²⁹Si in the d5/2–s1/2 shell model with a Gaussian force, spin 1/2

²⁹Si is modelled as six protons and seven neutrons outside an inert ¹⁶O core, in the finite basis of the orbits 0d5/2 and 1s1/2 at ε = 0 and 0.9 MeV. They interact only through the force v exp(−r₁₂²/b²), for oscillator orbitals of length b, with v = −36, −24, 0 and 0 MeV in triplet-even, singlet-even, triplet-odd and singlet-odd states. Bound E, the lowest of the 5 levels with spin I = 1/2.

Bounds are rounded outwards (lower ones down, upper ones up). Gaps come from the printed numbers.

Diagonal elements of the interaction V, in MeV:
d5/2–d5/2, J = 0…5: −1.98, −1.74, −0.71, −1.44, −0.38, −2.82
d5/2–s1/2, J = 2, 3: −1.11, −2.78 (T = 0) and −1.11, 0 (T = 1)
s1/2–s1/2, J = 0, 1: −1.95, −2.93
Between J = 0 pairs in d5/2, s1/2, V ≈ [−1.98, −0.64; −0.64, −1.95].

Average over all determinants of protons (d5/2)⁶, neutrons (d5/2)⁶ (s1/2)¹. Pair counts times means of the unrounded V, isospin 0 then 1, are 21·(−2.2068) + 45·(−0.5953) for d5/2–d5/2 and 3·(−2.0849) + 9·(−0.4633) for d5/2–s1/2. With Σε = 0.9, this centroid, taken without regard to spin, is −82.66.

H is the sum over 78 pairs of V + (ε₁ + ε₂)/12, whose lowest eigenvalues, with their (J, T), are at least −3.260 (3, 0), −3.100 (1, 0), −2.823 (5, 0) and −2.543 (0, 1). So E ≥ 78·(−3.260) ≥ −254.28. By Sasaki's bound one pair state holds at most (13 − 1)/2 = 6 pairs, so filling the multiplets gives E ≥ 42·(−3.260) + 18·(−3.100) + 18·(−2.823) ≥ −243.54.

Minimizing ⟨H⟩ over two-body density matrices that obey necessary conditions gives a lower bound. Coupled to good angular momentum, the matrix has 16 entries, with ⟨I²⟩ = 3/4 and ⟨T²⟩ ≥ 3/4. D, Q and G require ⟨O†O⟩ ≥ 0 for O = aa, a†a† and a†a, and T1 and T2 require ⟨O†O + OO†⟩ ≥ 0 for a†a†a† and a†a†a, in blocks labelled by the rank and isospin of O. Where a row's optimum clearly violates a block not yet imposed, one is named.
conditions | blocks, largest size | E ≥ | gap | violated eigenvalue | time
D | 8, 2 | −200.88 | 4667% | G(1, 0): −17 | 10 ms
DQ | 16, 2 | −86.60 | 59% | G(1, 0): −0.053 | 20 ms
DG | 20, 3 | −90.75 | 226% | Q(3, 0): −0.24 | 20 ms
DQG | 28, 3 | −86.20 | 43% | T2(5/2, 1/2): −0.039 | 30 ms
+T1 | 40, 6 | −86.20 | 43% | T2(5/2, 1/2): −0.039 | 40 ms
+T2 | 55, 18 | −86.00 | 35% | – | 90 ms
From above, diagonalization (34 states, 30 ms) gives −85.14. So −86.00 ≤ E ≤ −85.14 MeV, with the lower bound from the +T2 row, whose own certificate isn't printed. Gaps to that upper bound are shares of 2.48 MeV, the trial state's gain below the centroid.

In the trial state, the DQG certificate's squares make up its gap of 1.06 MeV (G 68%, Q 32%). Of its 12 G blocks, these matter most. Listed, from unrounded values, are the lowest eigenvalue at the DQ optimum, the MeV lost if the block is dropped, its squares' value in the trial state, and the main transitions in its leading square.
block | eigenvalue | loss | value | transitions
(1, 0) | −0.05 | 0.28 | 0.26 | 98% d5/2→d5/2
(2, 0) | 0.10 | 0.033 | 0.31 | 63% d5/2→s1/2, 37% s1/2→d5/2
(3, 0) | −0.02 | 0.0054 | 0.15 | 95% d5/2→d5/2

The orbits' occupations (uncertified), and the number of pairs in the fullest J = 0 isotriplet:
optimum | d5/2 | s1/2 | pairs
DQ | 9.68 | 3.32 | 3.36
DQG | 9.47 | 3.53 | 3.28
+T1 | 9.47 | 3.53 | 3.28
+T2 | 9.50 | 3.50 | 3.21
diagonalization | 10.03 | 2.97 | 2.58

The lowest level of each of these spins, with the same H, has these two lower bounds and upper bound:
I | DQG | +T2 | E ≤
1/2 | −86.20 | −86.00 | −85.14
3/2 | −86.46 | −86.24 | −83.38
5/2 | −86.53 | −86.25 | −85.53
7/2 | −86.47 | −85.91 | −83.61
9/2 | −85.85 | −85.43 | −84.41
11/2 | −84.88 | −84.78 | −83.01
13/2 | −83.69 | −83.69 | −83.68
These figures can't order I = 1/2, 3/2 or 7/2 against I = 5/2. Above the I = 5/2 level, I = 9/2 lies at 0.10 to 1.84, I = 13/2 lies at 1.84 to 2.57 and I = 11/2 lies at 0.75 to 3.24 MeV.